Moment hierarchy for the spin-1/2 XXZ model in a field on the anisotropic honeycomb lattice, J = (0.8, 1), Δ = 0.5, h = 2

Spins 1/2 with Pauli matrices X, Y, Z sit on the infinite anisotropic honeycomb lattice. Its 2D cell has two sites (A1, A2), and A2(−1,0) is A2 shifted by (−1,0) cells. Each cell's three bonds form two symmetry classes:
class 1, J₁ = 0.8: A1–A2, A1–A2(−1,0) (making chains)
class 2, J₂ = 1: A1–A2(0,−1) (making dimers)
H = Σ J (XᵢXⱼ + YᵢYⱼ + Δ ZᵢZⱼ) − h Σ Zᵢ counts each bond once, with Δ = 0.5 and h = 2. Bound the ground-state energy per site, e.

Bounds and proved ranges are rounded outwards (lower ends down, upper ends up), and a tiny safety margin can shift even round values. Gaps and percentages come from the printed numbers.

Let t₁, t₂ be the means of ⟨XX + YY⟩ over each class, z₁, z₂ those of ⟨ZZ⟩ over each class and m that of ⟨Z⟩ over the sites. Then e = 0.8 t₁ + 0.5 t₂ + 0.4 z₁ + 0.25 z₂ − 2m. Averaged over spin rotations about z, a bond has ⟨XX⟩ = ⟨YY⟩ = t/2. Let each bond take the field (10/13)|J| from each end. One bond splits into blocks with ZZ = −1 and 1, with levels −2, 1.2, −54/65, 106/65 in class 1; −2.5, 1.5, −27/26, 53/26 in class 2. Term by term, e ≥ −2 − (1/2) × 2.5 = −3.2500.

Any state bounds e from above. These repeat a unit along the given cell vectors, perhaps with commuting or disjoint gates on top, so that interval arithmetic can evaluate them on the infinite lattice.
optimized unit | repeated by | e ≤
two unentangled spins | (1,0) (0,1) | −1.8128
two spins with 3 commuting gates exp(−iθSᶻSᶻ), one a bond, in local axes | (1,0) (0,1) | −1.9855
one 16-site cluster | (3,−2) (1,2) | −1.9790
one 16-site cluster joined by four 4-site gates | (2,0) (2,−4) | −2.0255

The matrix ⟨P†Q⟩ over any list of operators is positive semidefinite in every state. A ground state averaged over symmetries keeps its energy, so entries can be equated under translations and 4 point operations, and many vanish or coincide by spin symmetries and time reversal. Optimizing over the remaining entries, or moments, is a semidefinite program, whose dual certificate is verified in interval arithmetic. The list is centred on A1, with 1 included, and reach is the sum of an operator's sites' distances from the centre, in bonds. For example, with A1, A2, A2(0,−1), A2(−1,0) as sites 0 to 3, the matrix's real part includes
P \ Q | X₀ | X₁ | X₂ | iZ₀Y₂ | iZ₀Y₃
X₀ | 1 | (1/2)t₁ | (1/2)t₂ | (1/2)t₂ | (1/2)t₁
X₁ | (1/2)t₁ | 1 | ⟨X₁X₂⟩ | 0 | 0
X₂ | (1/2)t₂ | ⟨X₁X₂⟩ | 1 | −z₂ | 0
iZ₀Y₂ | (1/2)t₂ | 0 | −z₂ | 1 | ⟨X₁X₂⟩
iZ₀Y₃ | (1/2)t₁ | 0 | 0 | ⟨X₁X₂⟩ | 1

rung | operators added (how many) | moments | e ≥ | relative gap to −2.0255 | uncertified t₁, t₂, z₁, z₂, m | seconds
1 | X, Y, Z to reach 1 (12); H's own bond strings to reach 1 (9) | 14 | −2.3482 | 16% | −1.09, −1.20, −0.18, −0.26, 0.37 | <0.1
2 | X, Y, Z to reach 3 (57); H's own bond strings to reach 5 (63) | 279 | −2.3480 | 16% | −1.09, −1.20, −0.18, −0.26, 0.37 | 0.2
3 | other Pauli strings on bonds to reach 3 (54) | 395 | −2.1382 | 5.6% | −0.98, −1.06, −0.10, −0.15, 0.38 | 0.3
4 | products of spins two steps apart to reach 2 (81) | 806 | −2.0992 | 3.6% | −0.96, −1.06, −0.10, −0.16, 0.36 | 0.8
5 | three-spin products to reach 2 (81) | 1103 | −2.0921 | 3.3% | −0.95, −1.05, −0.09, −0.14, 0.37 | 2
6 | X, Y, Z to reach 6 (192); H's own bond strings to reach 7 (108); other Pauli strings on bonds to reach 5 (126); products of spins two steps apart to reach 4 (243); three-spin products to reach 3 (243) | 6718 | −2.0641 | 1.9% | −0.93, −1.03, −0.07, −0.13, 0.37 | 89
Three-spin products live on connected triples.

Starting from rung 5's −2.0921, each group of operators is either dropped or extended by one shell, and the extensions' gains were used to choose rung 6:
operators | e ≥ if dropped | next reach (how many) | moments | e ≥ if extended
X, Y, Z | −2.1023 | 4 (93) | 1487 | −2.0825
H's own bond strings | −2.0941 | 7 (108) | 1667 | −2.0875
other Pauli strings on bonds | −2.0972 | 5 (126) | 1584 | −2.0839
products of spins two steps apart | −2.1029 | 4 (243) | 2409 | −2.0816
three-spin products | −2.0992 | 3 (243) | 1526 | −2.0855
Dropping products of spins two steps apart costs most, 0.0108 or 16% of that rung's gap. Of the extensions that were run, that of products of spins two steps apart gains most, 0.0105 or 16% of that rung's gap. Adding other Pauli strings on bonds gained 0.2098 at first, but only 0.0051 of that is lost by dropping them now.

Rung 6 raises the −3.2500 found by hand to −2.0641, with a separate certificate that isn't printed. So −2.0641 ≤ e ≤ −2.0255, which is 0.2127 to 0.2513 below the unentangled state's −1.8128. Diagonalizing 16 sites with periods (3,−2) (1,2) gives an uncertified −2.0678, which the lower bound rules out for the infinite lattice. Minimizing and maximizing a mean under rung 5 and e ≤ −2.0255 bounds it too.
symmetry-averaged mean | rung 6, uncertified | best trial state | proved range
t₁ | −0.929 | −0.898 | −1.140 to −0.732
t₂ | −1.028 | −0.993 | −1.348 to −0.718
z₁ | −0.074 | −0.037 | not run
z₂ | −0.127 | −0.091 | not run
m | 0.373 | 0.386 | 0.200 to 0.537
XX on A1–A1(1,0) (2 steps) | 0.343 | not run | 0.140 to 0.482
XX on A1–A1(0,1) (2 steps) | 0.359 | not run | 0.231 to 0.465
XX on A1–A2(1,−1) (3 steps) | −0.323 | not run | −0.485 to −0.095
XX on A1–A2(−1,1) (3 steps) | −0.326 | not run | not run
XX on A1–A1(1,1) (4 steps) | 0.308 | not run | not run

At other values of h, rung 5 and a state with commuting gates, its repeating unit and angles chosen afresh for each row, give these bounds, beside some of the rung's uncertified means:
h | e ≥ | e ≤ | relative gap | m | XX on A1–A1(1,0)
0.5 | −1.7679 | −1.6389 | 7.9% | 0.08 | 0.37
1 | −1.8281 | −1.7048 | 7.2% | 0.17 | 0.37
1.5 | −1.9347 | −1.8186 | 6.4% | 0.26 | 0.37
2.5 | −2.3017 | −2.2126 | 4.0% | 0.47 | 0.34
3 | −2.5713 | −2.5084 | 2.5% | 0.61 | 0.30
4 | −3.3501 | −3.3499 | 0.0060% | 1.00 | 0.00